Seven quantum particles joined as a network of 14 bonds: bounds from springs

Seven distinguishable particles of mass 1 move in the three-dimensional continuum at zero total momentum. They are bonded along 15, 17, 24, 25, 26, 27, 34, 35, 36, 37, 46, 47, 56, 67, and H = Σpᵢ²/2mᵢ + Σ_bonds v(r), with ħ = 1. Bound the ground-state energy E for v = −1/r and v = r³.

Bounds are rounded outwards (lower ones down, upper ones up), and the constants in their formulas in the safe direction. Percentages come from the printed numbers.

If the kinetic energy is at least Σap², with each p conjugate to its bond, then E is at least the sum of the lowest levels e(a) of ap² + v. The naive split divides each particle's 1/2m equally among its bonds. Any springs kr²/2 on the bonds give a split that wastes nothing: if their ground state has ⟨r²⟩ = (3/2)D on a bond, then a = kD²/2 and p = Σₗ⟨rₗ·r⟩pₗ/⟨r²⟩ (optimized Hall–Post). In the tables D, a and e are rounded down in turn, and sums count each bond of a row. For k = 1 the normal modes' z = ω² solve (z − 4)(z − 6)(z⁴ − 18z³ + 115z² − 304z + 273) = 0, and are 1.90, 3.88, 4, 5.51, 6, 6.70, so Σω = ΣD ≈ 12.7.
bonds | naive a | D | a
15 | 1/4 + 1/8 = 3/8 | 1.080188 | 0.583403
17 | 1/4 + 1/10 = 7/20 | 1.062850 | 0.564825
24, 34 | 1/8 + 1/8 = 1/4 | 0.908844 | 0.412998
25, 35 | 1/8 + 1/8 = 1/4 | 0.927781 | 0.430388
26, 36 | 1/8 + 1/10 = 9/40 | 0.862372 | 0.371842
27, 37 | 1/8 + 1/10 = 9/40 | 0.876010 | 0.383696
46 | 1/8 + 1/10 = 9/40 | 0.862968 | 0.372356
47 | 1/8 + 1/10 = 9/40 | 0.868066 | 0.376769
56 | 1/8 + 1/10 = 9/40 | 0.881905 | 0.388878
67 | 1/10 + 1/10 = 1/5 | 0.830134 | 0.344561

For v = −1/r, scaling gives e(a) = −0.25/a. The best springs obey k ∝ 1/D^(3/2), solved by iteration (0.06 s) and rounded.
bond | naive e | e at k = 1 | tuned k | D | a | e
15 | −0.6667 | −0.4286 | 0.42 | 1.5558 | 0.5083 | −0.4919
17 | −0.7143 | −0.4427 | 0.44 | 1.5061 | 0.4990 | −0.5011
24 (×2) | −1.0000 | −0.6054 | 0.85 | 0.9740 | 0.4031 | −0.6202
25 (×2) | −1.0000 | −0.5809 | 0.75 | 1.0579 | 0.4196 | −0.5959
26 (×2) | −1.1112 | −0.6724 | 0.94 | 0.9103 | 0.3894 | −0.6421
27 (×2) | −1.1112 | −0.6516 | 0.88 | 0.9467 | 0.3943 | −0.6341
46 | −1.1112 | −0.6715 | 0.95 | 0.9006 | 0.3852 | −0.6491
47 | −1.1112 | −0.6636 | 0.92 | 0.9231 | 0.3919 | −0.6380
56 | −1.1112 | −0.6429 | 0.83 | 0.9864 | 0.4037 | −0.6193
67 | −1.2500 | −0.7256 | 1 | 0.8722 | 0.3803 | −0.6574
Summing over bonds gives E ≥ −14.4094 (naive), −8.5955 (k = 1) and −8.5414 (tuned k). Parabolas α + 0.199 kr²/2 that touch v lie above it, so envelope theory gives Σα + (3/2)Σω ≤ −11.3778 + 16.9988 × √0.199, and E ≤ −3.7947. A Gaussian with variances sD has ⟨H⟩ ≤ 4.2497/s − 11.099/√s, so E ≤ −7.2468 at s = 0.586. Write it as exp(−ρ²/4s). Any function of this hyperradius ρ sees at most −0.94438∇² − 45.094/ρ in 18 dimensions, the operator that reproduces those terms, so E ≤ −7.4506.
Thus −8.5414 ≤ E ≤ −7.4506. Relative to the best upper bound, the three splits fall short by 93%, 15% and 15%, and the envelope misses by 49%. Tuning the springs closes 5% of the gap left at k = 1.

For v = r³, scaling gives e(a) ≥ 3.45056 a^(3/5). The best springs obey k ∝ √D, solved by iteration (0.06 s) and rounded.
bond | naive e | e at k = 1 | tuned k | D | a | e
15 | 1.915 | 2.49730 | 1 | 1.089216 | 0.593195 | 2.52236
17 | 1.837 | 2.44927 | 0.99 | 1.075500 | 0.572566 | 2.46936
24 (×2) | 1.501 | 2.02982 | 0.93 | 0.945676 | 0.415850 | 2.03822
25 (×2) | 1.501 | 2.08068 | 0.94 | 0.958878 | 0.432140 | 2.08575
26 (×2) | 1.409 | 1.90591 | 0.91 | 0.901113 | 0.369462 | 1.89859
27 (×2) | 1.409 | 1.94214 | 0.92 | 0.911872 | 0.382494 | 1.93849
46 | 1.409 | 1.90750 | 0.91 | 0.902843 | 0.370882 | 1.90296
47 | 1.409 | 1.92103 | 0.91 | 0.905994 | 0.373475 | 1.91093
56 | 1.409 | 1.95784 | 0.92 | 0.915862 | 0.385849 | 1.94867
67 | 1.313 | 1.82074 | 0.89 | 0.869802 | 0.336667 | 1.79560
Summing over bonds gives E ≥ 20.932 (naive), 28.47078 (k = 1) and 28.47198 (tuned k). Parabolas α + 2.93 kr²/2 that touch v lie below it, so envelope theory gives Σα + (3/2)Σω ≥ −5.262 + 18.444 × √2.93, and E ≥ 26.309. A Gaussian with variances sD has ⟨H⟩ ≤ 4.6111/s + 81.892 s^(3/2), so E ≤ 28.567 at s = 0.269. Functions of its hyperradius see at most −1.0247∇² + 1.0302 ρ³ in 18 dimensions, so E ≤ 28.545.
Thus 28.47198 ≤ E ≤ 28.545. Relative to the best upper bound, the three splits fall short by 27%, 0.26% and 0.26%, and the envelope misses by 7.8%. Tuning the springs closes 2% of the gap left at k = 1.